Magnetization curves of an Ising model on the simple cubic lattice, with J₁, J₂ and J₄

The infinite simple cubic lattice consists of the integer points (x, y, z), with metric R² = x² + y² + z². Each site has a spin σ = ±1, and H = Σ J σᵢσⱼ, counting each pair once, with couplings labelled by symmetry class.

class | R² | example | pairs per site
1 | 1 | (0,0,0) to (1,0,0) | 3
2 | 2 | (0,0,0) to (1,1,0) | 6
4 | 4 | (0,0,0) to (2,0,0) | 3

Bound the least energy per site E₀ at each magnetization M from 0 to 1, for (J₁, J₂, J₄) = (12, 5, 1), (10, 6, 3), (12, 4, 1), (10, 1, 3), (6, 1, −1), (−6, 1, 2), (5, 1, 2) and (6, 1, 6).

With spatial averages M = ⟨σ⟩ and C = ⟨σᵢσⱼ⟩, the energy per site is E = 3J₁C₁ + 6J₂C₂ + 3J₄C₄. An inequality that holds in every state of a small cluster can be averaged over all the cluster's symmetry images. That makes it a linear constraint on these moments in any configuration, periodic or not. Below, a, b, c, … are the values on a cluster's sites, in order, and brackets give the classes of their pairs. Coexisting domains of two structures attain the chord between their points (M, E). Kanamori's method proves a chord to be E₀ by writing E minus the chord as a sum of nonnegative terms.

For (12, 5, 1), E = 36C₁ + 30C₂ + 3C₄. A search of periodic cells suggests these structures, with moments (M, C₁, C₂, C₄):
I: σ = −1 only where y + z ≡ 0 mod 2 (2-site cell); (0, −1/3, −1/3, 1); E = −19
II: σ = −1 only where 4x + 5y − z ≡ 0, 2, 4, 7 mod 10 (10-site cell); (1/5, −1/5, −1/5, 7/15); E = −59/5
III: σ = −1 only where 2x + 3y − z ≡ 0, 2 mod 6 (6-site cell); (1/3, −1/9, −1/9, 5/9); E = −17/3
IV: σ = −1 only at (0,0,0), with periods (1,1,1), (1,−1,1), (−1,1,1) (4-site cell); (1/2, 0, 0, 1); E = 3
V: σ = −1 only where 3x + y + 2z ≡ 0 mod 7 (7-site cell); (5/7, 3/7, 3/7, 3/7); E = 207/7
VI: σ = +1 everywhere; (1, 1, 1, 1); E = 69

On the regular tetrahedron a (0,0,0), b (1,1,0), c (1,0,1), d (0,1,1) [all pairs in class 2], ⟨(a+b+c+d−1)²⟩ = 5 − 8M + 12C₂ ≥ 1, as the sum is odd, so L₁ = 1 − 2M + 3C₂ ≥ 0.
On the square a (0,0,0), b (1,0,0), c (0,1,0), d (1,1,0) [ab, ac, bd, cd in class 1; ad, bc in 2], ⟨(a+b+c+d−1)²⟩ = 5 − 8M + 8C₁ + 4C₂ ≥ 1, so L₂ = 1 − 2M + 2C₁ + C₂ ≥ 0.
On the centred octahedron a (0,0,−1), b (0,−1,0), c (−1,0,0), d (0,0,0), e (1,0,0), f (0,1,0), g (0,0,1) [ad, bd, cd, de, df, dg in 1; ab, ac, ae, af, bc, be, bg, cf, cg, ef, eg, fg in 2; ag, bf, ce in 4], ⟨(a+b+c+2d+e+f+g−1)²⟩ = 11 − 16M + 24C₁ + 24C₂ + 6C₄ ≥ 1, so L₃ = 5 − 8M + 12C₁ + 12C₂ + 3C₄ ≥ 0.
Chord I–II is exact, as E − (36M − 19) = 2L₁ + 12L₂ + L₃ ≥ 0.
On the sites of L₃, ⟨(a+b+c+d+e+f+g−2)²⟩ = 11 − 28M + 12C₁ + 24C₂ + 6C₄ ≥ 1, so L₄ = 5 − 14M + 6C₁ + 12C₂ + 3C₄ ≥ 0.
Chord II–III is exact, as E − (46M − 21) = L₁ + 15L₂ + L₄ ≥ 0.
On the sites of L₃, ⟨(a+b+c+2d+e+f+g−3)²⟩ = 19 − 48M + 24C₁ + 24C₂ + 6C₄ ≥ 1, so L₅ = 3 − 8M + 4C₁ + 4C₂ + C₄ ≥ 0.
Chord III–IV is exact, as E − (52M − 23) = 2L₁ + 12L₂ + 3L₅ ≥ 0.
On (0,0,0), (1,1,0) [in class 2], L₆ = ⟨(1−a)(1−b)⟩ = 1 − 2M + C₂ ≥ 0.
On (0,0,0), (1,0,0) [in class 1], L₇ = ⟨(1−a)(1−b)⟩ = 1 − 2M + C₁ ≥ 0.
On the sites of L₃, ⟨(a+b+c+d+e+f+g−4)²⟩ = 23 − 56M + 12C₁ + 24C₂ + 6C₄ ≥ 1, so L₈ = 11 − 28M + 6C₁ + 12C₂ + 3C₄ ≥ 0.
Chord IV–V is exact, as E − (124M − 59) = 18L₆ + 30L₇ + L₈ ≥ 0.
On (0,0,0), (2,0,0) [in class 4], L₉ = ⟨(1−a)(1−b)⟩ = 1 − 2M + C₄ ≥ 0.
Chord V–VI is exact, as E − (138M − 69) = 30L₆ + 36L₇ + 3L₉ ≥ 0.

So in a field, with energy E − hM, M = 0 for 0 < h < 36, M = 1/5 for 36 < h < 46, M = 1/3 for 46 < h < 52, M = 1/2 for 52 < h < 124, M = 5/7 for 124 < h < 138 and M = 1 for h > 138. A linear program at fixed M also bounds E₀, starting from the range that the one-site moment leaves each term alone (Fréchet's inequalities). The table gives its bound at the M of I, II, III, IV and V as larger clusters are admitted, and the worst gap there, relative to the 19 by which I beats a random arrangement with the same M, which has E = 0.

M | 0 | 1/5 | 1/3 | 1/2 | 5/7 | gap
each term alone (Fréchet) | −69 | −207/5 | −23 | 0 | 207/7 | 263%
plus L on ≤ 4 sites | −25 | −15 | −25/3 | 0 | 207/7 | 32%
plus L on ≤ 7 sites | −19 | −59/5 | −17/3 | 3 | 207/7 | 0

For (10, 6, 3), E = 30C₁ + 36C₂ + 9C₄. The candidates are:
I: M = 0, E = −13
VII: σ = −1 only where 3x + y + 2z ≡ 0, 2, 4 mod 7 (7-site cell); (1/7, −1/7, −1/7, −1/7); E = −75/7
VIII: σ = −1 only at (0,0,0), (2,1,0), (0,2,0), (2,0,1), (0,1,1), (0,0,2), with periods (1,1,1), (−1,3,−1), (−1,−1,3) (16-site cell); (1/4, −1/4, 0, 0); E = −15/2
IX: σ = −1 only where 3x + y + 2z ≡ 0, 1 mod 7 (7-site cell); (3/7, 1/21, 1/21, 1/21); E = 25/7
IV: M = 1/2, E = 9
V: M = 5/7, E = 225/7
VI: M = 1, E = 75

On the sites of L₃, ⟨(a+b+c+d+e+f+g)²⟩ = 7 + 12C₁ + 24C₂ + 6C₄ ≥ 1, so L₁₀ = 1 + 2C₁ + 4C₂ + C₄ ≥ 0.
Chord I–VII is exact, as E − (16M − 13) = 2L₃ + 3L₁₀ ≥ 0.
Chord VII–VIII is exact, as E − (30M − 15) = 2L₃ + L₄ ≥ 0.
Chord VIII–IX is exact, as E − (62M − 23) = L₄ + 6L₅ ≥ 0.
Chord IX–IV is exact, as E − (76M − 29) = 6L₅ + L₈ ≥ 0.
Chord IV–V is exact, as E − (108M − 45) = 12L₇ + 3L₈ ≥ 0.
Chord V–VI is exact, as E − (150M − 75) = 36L₆ + 30L₇ + 9L₉ ≥ 0.
So M = 0 for 0 < h < 16, M = 1/7 for 16 < h < 30, M = 1/4 for 30 < h < 62, M = 3/7 for 62 < h < 76, M = 1/2 for 76 < h < 108, M = 5/7 for 108 < h < 150 and M = 1 for h > 150. At M = 0 the linear program's bound, with Fréchet's inequalities always kept, drops from −13 to −17 without L₃ and −15 without L₁₀. No other single L matters there.

For (12, 4, 1), E = 36C₁ + 24C₂ + 3C₄. The candidates are:
I: M = 0, E = −17
VIII: M = 1/4, E = −9
IV: M = 1/2, E = 3
V: M = 5/7, E = 27
VI: M = 1, E = 63

Chord I–VIII is exact, as E − (32M − 17) = 12L₂ + L₃ ≥ 0.
Chord VIII–IV is exact, as E − (48M − 21) = 12L₂ + 3L₅ ≥ 0.
Chord IV–V is exact, as E − (112M − 53) = 12L₆ + 30L₇ + L₈ ≥ 0.
Chord V–VI is exact, as E − (126M − 63) = 24L₆ + 36L₇ + 3L₉ ≥ 0.
So M = 0 for 0 < h < 32, M = 1/4 for 32 < h < 48, M = 1/2 for 48 < h < 112, M = 5/7 for 112 < h < 126 and M = 1 for h > 126. At M = 0 the linear program's bound drops from −17 to −25 without L₂ and −19 without L₃. No other single L matters there.

For (10, 1, 3), E = 30C₁ + 6C₂ + 9C₄. The candidates are:
X: σ = −1 only where x + y + z ≡ 0 mod 2 (2-site cell, rock-salt order); (0, −1, 1, 1); E = −15
XI: σ = −1 only where x + y − z ≡ 0 mod 3 (3-site cell); (1/3, −1/3, 1/3, −1/3); E = −11
XII: σ = −1 only at (0,0,0), (2,1,0), (1,2,0), (1,0,1), (3,1,1), (0,2,1), (1,1,2), (0,1,3), with periods (2,2,2), (2,−2,2), (−2,2,2) (32-site cell); (1/2, 0, 1/4, 0); E = 3/2
V: M = 5/7, E = 135/7
VI: M = 1, E = 45

On (0,0,0), (1,0,0), (2,0,0) [ab, bc in 1; ac in 4], (a+b+c)² ≥ 1 gives L₁₁ = 1 + 2C₁ + C₄ ≥ 0.
Chord X–XI is exact, as E − (12M − 15) = 6L₂ + 9L₁₁ ≥ 0.
Chord XI–XII is exact, as E − (75M − 36) = (3/2)L₅ + 24L₇ + (15/2)L₉ ≥ 0.
Chord XII–V is exact, as E − (83M − 40) = 27L₇ + (1/2)L₈ + (15/2)L₉ ≥ 0.
Chord V–VI is exact, as E − (90M − 45) = 6L₆ + 30L₇ + 9L₉ ≥ 0.
So M = 0 for 0 < h < 12, M = 1/3 for 12 < h < 75, M = 1/2 for 75 < h < 83, M = 5/7 for 83 < h < 90 and M = 1 for h > 90.

For (6, 1, −1), E = 18C₁ + 6C₂ − 3C₄. The candidates are:
X: M = 0, E = −15
IV: M = 1/2, E = −3
VI: M = 1, E = 21

Chord X–IV is exact, as E − (24M − 15) = 6L₂ + 6L₇ + 3(1 − C₄) ≥ 0.
Chord IV–VI is exact, as E − (48M − 27) = 6L₆ + 18L₇ + 3(1 − C₄) ≥ 0.
So M = 0 for 0 < h < 24, M = 1/2 for 24 < h < 48 and M = 1 for h > 48. At M = 0 the linear program's bound drops from −15 to −19 without L₂. No other single L matters there.

For (−6, 1, 2), E = −18C₁ + 6C₂ + 6C₄. The candidates are:
XIII: σ = −1 only where y − z ≡ 0, 1 mod 4 (4-site cell); (0, 1/3, 0, −1/3); E = −8
XIV: σ = −1 only where 3y + 2z ≡ 0, 1, 3, 10 mod 12 (12-site cell); (1/3, 5/9, 2/9, 1/9); E = −8
VI: M = 1, E = −6

On the sites of L₁₁, (a−b+c)² ≥ 1 gives L₁₂ = 1 − 2C₁ + C₄ ≥ 0.
On the sites of L₃, ⟨(a+b+c−3d+e+f+g)²⟩ = 15 − 36C₁ + 24C₂ + 6C₄ ≥ 1, so L₁₃ = 7 − 18C₁ + 12C₂ + 3C₄ ≥ 0.
Chord XIII–XIV is exact, as E + 8 = (9/2)L₁₂ + (1/2)L₁₃ ≥ 0.
On the centred square a (0,−1,0), b (−1,0,0), c (0,0,0), d (1,0,0), e (0,1,0) [ac, bc, cd, ce in 1; ab, ad, be, de in 2; ae, bd in 4], ⟨(a+b−2c+d+e−1)²⟩ = 9 − 4M − 16C₁ + 8C₂ + 4C₄ ≥ 1, so L₁₄ = 2 − M − 4C₁ + 2C₂ + C₄ ≥ 0.
Chord XIV–VI is exact, as E − (3M − 9) = 3L₁₂ + 3L₁₄ ≥ 0.
So M = 1/3 for 0 < h < 3 and M = 1 for h > 3. At M = 0 the linear program's bound drops from −8 to −27/2 without L₁₂ and −9 without L₁₃. No other single L matters there.

For (5, 1, 2), E = 15C₁ + 6C₂ + 6C₄. The candidates are:
XV: σ = −1 only where x + 2y − z ≡ 0, 1 mod 4 (4-site cell); (0, −1/3, 0, −1/3); E = −7
XVI: σ = −1 only where 2x + 6y − z ≡ 0, 1, 4, 5, 8, 11 mod 14 (14-site cell); (1/7, −1/3, 2/21, −1/3); E = −45/7
XI: M = 1/3, E = −5
XII: M = 1/2, E = 3/2
V: M = 5/7, E = 81/7
VI: M = 1, E = 27

Chord XV–XVI is exact, as E − (4M − 7) = (1/2)L₃ + (9/2)L₁₁ ≥ 0.
On a (0,0,0), b (1,0,0), c (2,0,0), d (0,1,0), e (1,1,0), f (2,1,0), g (0,2,0), k (1,2,0), l (2,2,0), add these lines, whose means follow the arrows:
  −(a + b + c + d + f + g + k + l) − 2e → −10M
  2(be + de + ef + ek) + ab + ad + bc + cf + dg + fl + gk + kl → 16C₁
  ae + bd + bf + ce + dk + eg + el + fk → 8C₂
  ac + ag + bk + cl + df + gl → 6C₄
Over 2⁹ states the least sum is −8, so L₁₅ = 4 − 5M + 8C₁ + 4C₂ + 3C₄ ≥ 0.
Chord XVI–XI is exact, as E − ((15/2)M − 15/2) = (3/2)L₁₁ + (3/2)L₁₅ ≥ 0.
Chord XI–XII is exact, as E − (39M − 18) = (3/2)L₅ + 9L₇ + (9/2)L₉ ≥ 0.
Chord XII–V is exact, as E − (47M − 22) = 12L₇ + (1/2)L₈ + (9/2)L₉ ≥ 0.
Chord V–VI is exact, as E − (54M − 27) = 6L₆ + 15L₇ + 6L₉ ≥ 0.
So M = 0 for 0 < h < 4, M = 1/7 for 4 < h < 15/2, M = 1/3 for 15/2 < h < 39, M = 1/2 for 39 < h < 47, M = 5/7 for 47 < h < 54 and M = 1 for h > 54.

For (6, 1, 6), E = 18C₁ + 6C₂ + 18C₄. The candidates are:
XVII: σ = −1 only where x + y − z ≡ 0, 1 mod 4 (4-site cell); (0, 0, 0, −1); E = −18
XVIII: σ = −1 only at (0,0,0), (0,1,0), (1,2,0), (1,0,1), (0,2,1), (0,3,1), (1,3,1), (1,0,2), (1,1,2), (0,0,3), (0,1,3), (0,1,4), with periods (2,2,0), (0,2,2), (3,−2,2) (28-site cell); (1/7, −1/7, 1/42, −5/7); E = −107/7
XIX: σ = −1 only at (0,0,0), (1,1,0), (1,2,0), (0,3,0), (1,5,0), (0,0,1), (1,2,1), (0,3,1), (0,4,1), (1,5,1), (1,0,2), (0,1,2), (1,1,3), (0,0,4), (1,0,5), (0,1,5), with periods (2,0,2), (0,2,2), (2,4,−4) (40-site cell); (1/5, −1/5, 1/10, −3/5); E = −69/5
XI: M = 1/3, E = −10
XII: M = 1/2, E = 3/2
V: M = 5/7, E = 18
VI: M = 1, E = 42

Chord XVII–XVIII is not proved: E − (19M − 127/7) = (1/14)L₃ + (129/14)L₉ + (9/7)L₁₀ + (51/7)L₁₁ ≥ 0 falls 1/7 short, at moments (1/7, −1/7, 0, −5/7) for which no structure was found.
Chord XVIII–XIX is not proved: E − (26M − 134/7) = (5/14)L₃ + (21/2)L₉ + (36/7)L₁₁ + (3/7)L₁₅ ≥ 0 falls 1/7 short, at moments (1/7, −1/7, 0, −5/7) for which no structure was found.
Chord XIX–XI is exact, as E − ((57/2)M − 39/2) = (21/2)L₉ + 3L₁₁ + (3/2)L₁₅ ≥ 0.
Chord XI–XII is exact, as E − (69M − 33) = (3/2)L₅ + 12L₇ + (33/2)L₉ ≥ 0.
Chord XII–V is exact, as E − (77M − 37) = 15L₇ + (1/2)L₈ + (33/2)L₉ ≥ 0.
Chord V–VI is exact, as E − (84M − 42) = 6L₆ + 18L₇ + 18L₉ ≥ 0.
So M = 1/3 for 57/2 < h < 69, M = 1/2 for 69 < h < 77, M = 5/7 for 77 < h < 84 and M = 1 for h > 84. This leaves out the structures next to an unproved chord. At M = 0 the linear program's bound drops from −18 to −19 without L₁₀ and −93/4 without L₁₁. No other single L matters there.

The searches whose results were kept took 4 s.